The Hartree–Fock weight in [CH₂CHCHCHCHCHCHNH₂]⁺, from energy moments

C₇H₁₀N⁺ is the planar all-trans zigzag CH₂–CH–CH–CH–CH–CH–CH–NH₂, numbered 1 to 8 in that order. Its chain bonds lie in the yz plane at ±30° to +y, with the even atoms towards +z, and all its angles are 120°. It has C1–C2 = 1.36, C2–C3 = 1.44, C3–C4 = 1.38, C4–C5 = 1.42, C5–C6 = 1.39, C6–C7 = 1.41, C7–N8 = 1.32, C–H = 1.09 and N–H = 1.01 Å. Ĥ is the Coulomb Hamiltonian of 8 π electrons (50 more are frozen) in 8 orbitals: π₁² π₂² π₃² π₄² of Hartree–Fock (RHF) in cc-pVDZ, and the 4 virtual π combinations closest to the STO-3G space. Its rounded integrals define a finite-basis problem, not the continuum one. Energies are in mEh, with totals counted from E(RHF) = −325.119 Eh. The Fock levels are π₁ −704 (56% on N8), π₂ −614 (28% on C4), π₃ −541 (28% on C2), π₄ −441 (27% on C4), π₅ −61 (30% on C5), π₆ 79 (25% on C7), π₇ 187 (23% on C6) and π₈ 261 (25% on C3). Percentages are uncertified weights of orbitals on atoms and, below, of vectors in excitations i → a of the RHF determinant (only the largest are listed).

ψ is the lowest of 1764 ¹A′ states (in Cs), with energy E₀. Bound w = |⟨Φ|ψ⟩|², for the RHF determinant Φ, from its Lanczos coefficients a_k (diagonal) and b_k, which encode its energy moments, and a sharp floor under the second level. Bounds are rounded outwards. Widths are taken from the printed bounds; other table entries, intermediate steps and diagnostics use unrounded values.

As exceptions, (V/D)², the share of the variance and the share of the slack come from the printed numbers.

The second ¹A′ level (77% π₄ → π₅), rounded down, is β = 119. A verified Cholesky factorization of Ĥ − β plus a rank-one term proves that only ψ lies below it (this step needs the whole matrix, and is not timed below). So w is Φ's whole weight below 119. These are the heaviest excitations in ψ, each with the norm V and mean energy D of its part of ĤΦ, and the first-order weight (V/D)² (all uncertified):
excitation | coupling V | energy D | (V/D)² | weight in ψ
π₃ π₄ → π₆ π₇ | 61 | 1009 | 0.0037 | 0.0068
π₄ → π₅ | 0 | – | 0 | 0.0067
π₄² → π₆² | 53 | 697 | 0.0058 | 0.0062
π₂ π₄ → π₆ π₈ | 61 | 1081 | 0.0032 | 0.0061
π₄² → π₅² | 43 | 483 | 0.0079 | 0.0060

Their V² make up 21% of the variance, b₁² = 241.17². With a₁ = 0, Cantelli's inequality gives w ≥ 119²/(119² + 241.17²) ≈ 0.195. Next, a₂ = 853.41, so the Ritz values are 426.705 ∓ √(426.705² + 241.17²) = −63.44 and 916.85. As E₀ is below the first, averaging (Ĥ − 916.85)² in Φ gives w ≤ (241.17² + 916.85²)/980.29² ≈ 0.936 (Gauss). For the other side, the pivots of the Lanczos matrix minus β start from d₁ = −119, with d₂ = 853.41 − 119 + 241.17²/119 = 1223.2. Closing the chain with a* = β + b₂²/d₂ = 119 + 381.99²/1223.2 = 238.3 makes β an eigenvalue, with the levels −107.8, 119 and 1080.5 (Gauss–Radau) and the lowest eigenvector (1, −0.4470, 0.4933). No spectrum with these moments has less weight below β (Chebyshev–Markov–Stieltjes), so w ≥ 1/(1 + 0.4470² + 0.4933²) ≈ 0.692.

Repeating this for 10 steps (22 ms to find a_k and b_k), the lowest levels also enclose E₀ (Lehmann, Ritz). The last column uses the uncertified w = 0.8917:
k | a_k | b_k | d_k | a* | E₀ ≥ | E₀ ≤ | w ≥ | w ≤ | width/(1 − w)
1 | 0 | 241 | −119 | −370 | −488.8 | 0 | 0.195 | 1 | 7.4
2 | 853 | 382 | 1223 | 238 | −107.8 | −63.4 | 0.692 | 0.936 | 2.3
3 | 1342 | 640 | 1104 | 491 | −80.2 | −70.8 | 0.844 | 0.916 | 0.66
4 | 1475 | 831 | 984 | 820 | −76.0 | −72.7 | 0.877 | 0.907 | 0.28
5 | 1736 | 925 | 916 | 1053 | −75.0 | −73.6 | 0.886 | 0.902 | 0.15
6 | 1927 | 1011 | 875 | 1288 | −74.67 | −74.07 | 0.8896 | 0.8974 | 0.072
7 | 2012 | 911 | 725 | 1263 | −74.58 | −74.33 | 0.8907 | 0.8944 | 0.034
8 | 2142 | 1040 | 879 | 1350 | −74.539 | −74.443 | 0.8912 | 0.8929 | 0.016
9 | 2371 | 1082 | 1021 | 1265 | −74.523 | −74.483 | 0.89145 | 0.89222 | 0.0071
10 | 2242 | 1091 | 977 | 1338 | −74.517 | −74.499 | 0.89157 | 0.89193 | 0.0033

At k = 3, 66% of the slack is in the lower bound, whose spectrum puts 0.090 at 119. The true second level has 0.017, and the heaviest excited levels have 0.017 at 120 (77% π₄ → π₅), 0.0057 at 517 (14% π₃ π₄ → π₅ π₆) and 0.0052 at 692 (4.7% π₂² → π₆²), uncertified. Lowering β to 22 or −36 would leave w ≥ 0.705 or 0.300. Knowing E₀ = −74.51 would give Eckart's w ≥ 119/193.51 ≈ 0.614, and Gordon's w ≤ 1/(1 + (74.51/241.17)²) ≈ 0.913, and then [0.862, 0.902] at k = 2, [0.885, 0.897] at k = 3 and [0.8899, 0.8937] at k = 4.

Varying C5–C6, with new orbitals each time:
C5–C6 | b₁ | a₂ | b₂ | β | w ≥ (Cantelli) | w at k = 2 | w later | heaviest excitation
1.20 Å | 247 | 871 | 397 | 144 | 0.253 | [0.722, 0.935] | [0.8926, 0.8952] at k = 7 | 1.0% π₄² → π₆²
1.39 Å | 241 | 853 | 382 | 119 | 0.195 | [0.692, 0.936] | [0.8907, 0.8944] at k = 7 | 0.68% π₃ π₄ → π₆ π₇
1.50 Å | 238 | 851 | 375 | 103 | 0.158 | [0.668, 0.937] | [0.8922, 0.8967] at k = 7 | 0.78% π₄ → π₅
1.70 Å | 233 | 852 | 364 | 82 | 0.110 | [0.631, 0.939] | [0.9011, 0.9061] at k = 7 | 0.65% π₃ π₄ → π₅ π₆